Weighted clusters for a compass–Heisenberg-type model on the pyrochlore lattice, K = (−1, −1), J = 0.2

Spins 1/2 with Pauli matrices σ = (X, Y, Z) sit on the infinite pyrochlore lattice (corner-sharing tetrahedra). Its 3D cell has four sites (A1 to A4), and A3(1,0,0) is A3 shifted by (1,0,0) cells. Each cell's twelve bonds form two symmetry classes:
class 1, K₁ = −1: x-bonds A1–A2, A1–A3(1,0,0), A2–A4(0,1,1), A3–A4; y-bonds A1–A2(0,0,−1), A1–A3, A2–A4, A3–A4(−1,1,0) (making a connected net)
class 2, K₂ = −1: z-bonds A1–A4, A1–A4(0,1,0), A2–A3, A2–A3(1,0,1) (making chains)
H = Σ K σᵞᵢσᵞⱼ + J Σ σᵢ·σⱼ counts each bond once, with J = 0.2. Here γ is the bond's own axis. Bound the ground-state energy per site, e.

Bounds are rounded outwards (lower ones down, upper ones up). Unless stated otherwise, gaps and percentages come from the printed numbers.

Let k₁, k₂ be the means of ⟨σᵞσᵞ⟩ over each class and c₁, c₂ those of ⟨σ·σ⟩ over each class. Then e = −2k₁ − k₂ + 0.4 c₁ + 0.2 c₂. A symmetry that permutes the bonds' axes permutes X, Y and Z with them, by a rotation that includes time reversal if the permutation is odd. One bond is diagonal in Bell states, with levels 0.4, 1.2, −0.8, −0.8. Term by term, e ≥ −3 × 0.8 = −2.4000.

Any state bounds e from above. These repeat a unit along the given cell vectors, perhaps with commuting or disjoint gates on top, so that interval arithmetic can evaluate them on the infinite lattice.
optimized unit | repeated by | e ≤
four unentangled spins | (1,0,0) (0,1,0) (0,0,1) | −1.2 + 10⁻⁶
four spins with 12 commuting gates exp(−iθSᶻSᶻ), one a bond, in local axes | (1,0,0) (0,1,0) (0,0,1) | −1.2734
one 16-site cluster | (1,1,1) (1,0,−1) (1,−1,1) | −1.2487
one 16-site cluster joined by three 4-site gates | (1,1,1) (1,−1,1) (1,−1,−1) | −1.2757

For Anderson's cluster bound, spread one cell's total couplings, −8 for k₁, −4 for k₂, 1.6 for c₁ and 0.8 for c₂, over the matching terms in a cluster, to make an operator W. Averaged over its symmetry copies, ⟨W⟩ = 4e in the ground state, so e ≥ λ/4 for its lowest eigenvalue λ. The weights can be tuned, and other terms added with weights that cancel over equivalent places, since neither changes that average. These are six of 49 clusters tried with tuned weights, each the best trade-off of bound and simplicity in its size range, except V, picked as a weaker contrast:
I, a tetrahedron with one of its twelve neighbours: A1, A2, A3, A4, A2(−1,0,−1)
II, A1 with its six neighbours: A1, A4, A4(0,1,0), A2, A3, A2(0,0,−1), A3(1,0,0)
III, A1 with its six neighbours and two further sites: A1, A4, A4(0,1,0), A1(0,1,0), A1(0,−1,0), A2, A3, A2(0,0,−1), A3(1,0,0)
IV, a class-2 bond with its eight neighbours: A1, A4, A2, A3, A1(0,−1,0), A4(0,1,0), A2(0,0,−1), A3(1,0,0), A2(0,−1,−1), A3(1,−1,0)
V, A1 with its six neighbours and four further sites: A1, A4, A4(0,1,0), A2, A3, A2(0,0,−1), A3(1,0,0), A2(0,1,0), A3(0,1,0), A2(0,−1,−1), A3(1,−1,0)
VI, A1 with its six neighbours and six further sites: A1, A4, A4(0,1,0), A1(0,1,0), A1(0,−1,0), A2, A3, A2(0,0,−1), A3(1,0,0), A2(0,1,0), A3(0,1,0), A2(0,−1,−1), A3(1,−1,0)

The table has certified lower bounds on e, with the number of free weights in brackets. The gap is from a row's best bound to the best trial state's energy, relative to that energy's magnitude, 1.2757.
cluster | sites | bonds by class | equal weights | tuned weights | added pair terms | added four-site terms | gap | seconds
I | 5 | 4+3 | −1.4195 | −1.4098 (6) | −1.4097 (10) | −1.4096 (14) | 10% | 0.1
II | 7 | 8+4 | −1.3506 | −1.3290 (4) | −1.3290 (7) | −1.3287 (11) | 4.2% | 0.2
III | 9 | 8+6 | −1.3636 | −1.3287 (6) | −1.3228 (15) | not run | 3.7% | 0.7
IV | 10 | 12+6 | −1.3388 | −1.3159 (10) | −1.3147 (21) | not run | 3.1% | 1
V | 11 | 12+6 | −1.3616 | −1.3239 (8) | −1.3188 (24) | not run | 3.4% | 5
VI | 13 | 16+8 | −1.3295 | −1.3097 (12) | −1.3075 (39) | not run | 2.5% | 44
On VI, tuned weights close 37% of the gap from −1.3295 and added pair terms 4.1%. The 10 sites of IV beat the 11 of V by 0.0041.

Number the sites of IV from 1 to 10. Each row's terms share its weight evenly.
for | terms | equal weight | mean in a ground state of that W | tuned weight
k₁ | 1–3, 1–4, 2–3, 2–4 | −8/3 | 0.438 | −3.75
k₁ | 1–7, 1–8, 2–9, 2–10 | −8/3 | 0.478 | −4.26
k₁ | 5–9, 5–10, 6–7, 6–8 | −8/3 | 0.527 | 0.01
k₂ | 1–2 | −2/3 | 0.304 | −1.7
k₂ | 1–6, 2–5 | −4/3 | 0.372 | −2.01
k₂ | 3–4 | −2/3 | 0.486 | −0.34
k₂ | 7–8, 9–10 | −4/3 | 0.437 | 0.05
c₁ | 1–3, 1–4, 2–3, 2–4 | 8/15 | 0.019 | 0.71
c₁ | 1–7, 1–8, 2–9, 2–10 | 8/15 | 0.105 | 1.3
c₁ | 5–9, 5–10, 6–7, 6–8 | 8/15 | 0.184 | −0.41
c₂ | 1–2 | 2/15 | −0.225 | 0.42
c₂ | 1–6, 2–5 | 4/15 | −0.134 | 0.66
c₂ | 3–4 | 2/15 | 0.038 | −0.03
c₂ | 7–8, 9–10 | 4/15 | −0.020 | −0.25
Equal weights let k₂ be 0.304 on 1–2 but 0.486 on the equivalent 3–4. Tuning gives these two terms the weights −1.7 and −0.34, and both means become 0.476 in a mixture of the tuned W's lowest states. With these rounded weights, interval Cholesky factorization proves W ≥ −5.2646, so e ≥ −1.3162. The table's −1.3159 comes from a separate certificate, with the weights tuned to seven decimals.

That optimum still tells apart operators that the lattice makes equivalent. Added terms equalize the sets (a) and (b) in turn, each the best of up to four tried, using two of the eleven further free weights.
set | added terms | mean just before its turn | weight
(a) | Z₁Z₉, Z₁Z₁₀, Z₂Z₇, Z₂Z₈ | −0.336 | 0.18
(a) | Z₃Z₆, Z₄Z₆, Z₃Z₅, Z₄Z₅ | −0.370 | −0.18
(b) | X₁X₉, X₂X₈, Y₁Y₁₀, Y₂Y₇ | −0.323 | −0.15
(b) | X₃X₆, X₄X₅, Y₄Y₆, Y₃Y₅ | −0.302 | 0.15
The 14 earlier weights are now −4.55, −3.65, 0.2, −2.05, −1.64, −0.23, −0.08, 1.06, 0.99, −0.45, 0.61, 0.44, −0.13, −0.12. With this rounding, W ≥ −5.2590, so e ≥ −1.3148, a gain of 0.0014. With unrounded weights, the two steps bring 66% and 34% of the gain. The table's −1.3147 comes from a separate certificate, with all 21 free weights tuned to seven decimals.

The best lower bound is the table's entry for VI with added pair terms, whose certificate isn't printed. So −1.3075 ≤ e ≤ −1.2757, which is 0.0757 to 0.1075 below the unentangled state's −1.2. Diagonalizing 16 sites with periods (1,1,1) (1,−1,1) (1,−1,−1) gives an uncertified −1.2865.
uncertified mean | optimum of cluster VI | best trial state | difference × coefficient in e
k₁ | 0.4175 | 0.1266 | 0.5818
k₂ | 0.4389 | 0.9356 | −0.4967
c₁ | −0.0726 | −0.6999 | −0.2509
c₂ | −0.0225 | 0.9658 | 0.1977
The last column adds up to 0.0319, which differs from cluster VI's gap of 0.0318 owing to rounding.

Retuning cluster IV, without added terms, at other values of J gives these bounds, beside its uncertified means:
J | e ≥ | k₁ | k₂ | c₁ | c₂
−0.4 | −2.3749 | 0.39 | 0.49 | 0.92 | 0.91
−0.2 | −1.8460 | 0.45 | 0.45 | 0.83 | 0.82
0 | −1.4363 | 0.48 | 0.48 | 0.48 | 0.48
0.4 | −1.4110 | 0.27 | 0.56 | −0.45 | 0.14
0.6 | −1.6095 | 0.16 | 0.57 | −0.67 | 0.15
1 | −2.1865 | 0.07 | 0.39 | −0.77 | −0.11
Used as a trial state at another J, the original ground state has energy e + (2c₁ + c₂)(J − 0.2), which can't be below that row's bound. Since e ≤ −1.2757, J = 0.4 gives 2c₁ + c₂ ≥ (−1.4110 + 1.2757)/0.2 ≥ −0.677 and J = 0 gives 2c₁ + c₂ ≤ (−1.4363 + 1.2757)/(−0.2) ≤ 0.803.